When does the well r²e^(−r) + 4e^(−4r) first bind in the s wave? Pointwise and averaged bounds

Take H = −∇² − g v(r) (ħ = 1, mass ½) in the continuum in three dimensions, with v(r) = r²e^(−r) + 4e^(−4r). Bound states with ℓ = 0 appear at g = g₁, g₂, …. Write the radial function at zero energy as f/r, and bound g₁ by iterating from f₀ = 1. Compare the start 1 − e^(−2r), and the case of v multiplied by e^(−r).

Bounds are rounded outwards (lower ones down, upper ones up), and Temple's parameter ρ is rounded down. Errors and gaps come from the printed numbers.

Let h = Gf be the bounded solution of −h″ = v f with h(0) = 0. G has a positive kernel and eigenvalues 1/gⱼ, so g₁ lies between the extremes of f/Gf for any positive f (Collatz–Wielandt). Put fₙ₊₁ = Gfₙ.

v f₀ = r²e^(−r) + 4e^(−4r)
f₁ = 25/4 − (6 + 4r + r²)e^(−r) − e^(−4r)/4
f₀/f₁ has its minimum 1/(25/4) = 4/25 = 0.16 at r = ∞, and diverges at r = 0.
v f₁ = 25r²e^(−r)/4 − (6r² + 4r³ + r⁴)e^(−2r) + 25e^(−4r) − (24 + 16r + 17r²/4)e^(−5r) − e^(−8r)
f₂ = 1226603/40000 − (75/2 + 25r + 25r²/4)e^(−r) + (57/8 + 21r/2 + 27r²/4 + 2r³ + r⁴/4)e^(−2r) − 25e^(−4r)/16 + (1571/1250 + 97r/125 + 17r²/100)e^(−5r) + e^(−8r)/64
f₁/f₂ has its minimum (25/4)/(1226603/40000) = 250000/1226603 ≈ 0.20381 at r = ∞, and has its maximum, from the slopes, 3/(9367/1000) = 3000/9367 ≈ 0.32027 at r = 0. Then f₃ and f₄ are found in the same way, but not written out.

G is symmetric, so aᵢ₊ⱼ = ∫₀^∞ v fᵢ fⱼ dr depends only on i + j, and each aₖ/aₖ₊₁ is a Rayleigh quotient above g₁.
a₀ = 2 + 1 = 3
a₁ = 25/2 − 3/2 − 3/2 − 3/4 + 25/4 − 24/5 − 16/25 − 17/250 − 1/8 = 9367/1000 = 9.367, a₀/a₁ = 3000/9367 ≈ 0.3202733
a₂ = 827401/19440 ≈ 42.56178, a₁/a₂ = 4552362/20685025 ≈ 0.2200801
a₃ ≈ 197.79947, a₂/a₃ ≈ 0.2151764
a₄ ≈ 921.41600, a₃/a₄ ≈ 0.2146690

Temple's inequality needs a number ρ ≤ g₂. Here Tr G = ∫ r v dr = 25/4 = 6.25, so g₁ ≤ a₁/a₂ ≤ 0.2201 gives g₂ ≥ 1/(25/4 − 1/0.2201) ≥ 0.585. With ρ = 0.585, g₁ ≥ (ρaₖ₊₁ − aₖ)/(ρaₖ₊₂ − aₖ₊₁) if the numerator is positive, and k = 0 gives about 2.47970/15.5316. The row for fₙ gives the extremes of fₙ₋₁/fₙ, and then Temple's lower and Rayleigh's upper bound from the unrounded moments up to a₂ₙ, each pair with its relative gap.

iterate | least ratio | greatest | gap/g₁ | Temple | Rayleigh | gap/g₁
f₁ | 0.160 | none | open | 0.159 | 0.2201 | 28%
f₂ | 0.203 | 0.321 | 55% | 0.21437 | 0.214670 | 0.14%
f₃ | 0.2127 | 0.2201 | 3.4% | 0.2145899 | 0.2145952 | 0.0025%
f₄ | 0.21431 | 0.21518 | 0.41% | 0.214593618 | 0.214593721 | 0.000048%

A validated node count gives 0.2145936916 < g₁ < 0.2145936917, and g₂ ≈ 1.508. Measured from the middle of that interval, the last step divided the least ratio's error by 6.7 and Rayleigh's by 51. Knowing g₂ ≥ 1.5 would raise Temple's bound at f₂ to 0.2145842, and cut its error from 0.10% to 0.0044%.

Starting instead from f₀ = 1 − e^(−2r):
v f₀ = r²e^(−r) − r²e^(−3r) + 4e^(−4r) − 4e^(−6r)
f₁ = 655/108 − (6 + 4r + r²)e^(−r) + (2/27 + 4r/27 + r²/9)e^(−3r) − e^(−4r)/4 + e^(−6r)/9
f₀/f₁ has its minimum 1/(655/108) = 108/655 ≈ 0.16489 at r = ∞, and has its maximum, from the slopes, 2/(61/27) = 54/61 ≈ 0.88525 at r = 0. Then f₂ is found in the same way, but not written out.
a₀ = 2 − 4/27 + 1 + 2/125 − 4/3 + 1/2 = 13733/6750 ≈ 2.034519
a₁ ≈ 8.533543, a₀/a₁ ≈ 0.2384143
a₂ ≈ 39.28323, a₁/a₂ ≈ 0.2172312
So a₁/a₂ gives g₁ ≤ 0.2173, an error of 1.3% instead of 2.6%, and f₁/f₂ lies between 0.2053 and 0.254, a gap of 23% instead of 55%.

For v multiplied by e^(−r), from f₀ = 1:
v f₀ = r²e^(−2r) + 4e^(−5r)
f₁ = 107/200 − (3/8 + r/2 + r²/4)e^(−2r) − 4e^(−5r)/25
f₀/f₁ has its minimum 1/(107/200) = 200/107 ≈ 1.8692 at r = ∞, and diverges at r = 0. Then f₂ is found in the same way, but not written out.
a₀ = 1/4 + 4/5 = 21/20 = 1.05
a₁ = 107/800 − 3/256 − 3/256 − 3/512 + 107/250 − 3/14 − 2/49 − 58/8575 − 8/125 = 4535003/21952000 ≈ 0.2065872, a₀/a₁ = 23049600/4535003 ≈ 5.082599
a₂ ≈ 0.06471924, a₁/a₂ ≈ 3.192053
a₃ ≈ 0.02188637, a₂/a₃ ≈ 2.957057
a₄ ≈ 0.007522417, a₃/a₄ ≈ 2.909486
Tr G = 107/200 = 0.535 and g₁ ≤ a₁/a₂ ≤ 3.193 allow ρ = 4.5. Temple's quotient at f₂ is about 0.0337694/0.0119645, so the moments give 2.822 ≤ g₁ ≤ 2.910, while f₁/f₂ lies between 2.58 and 5.09. These gaps are 3.0% and 87% of the node count's g₁ ≈ 2.896.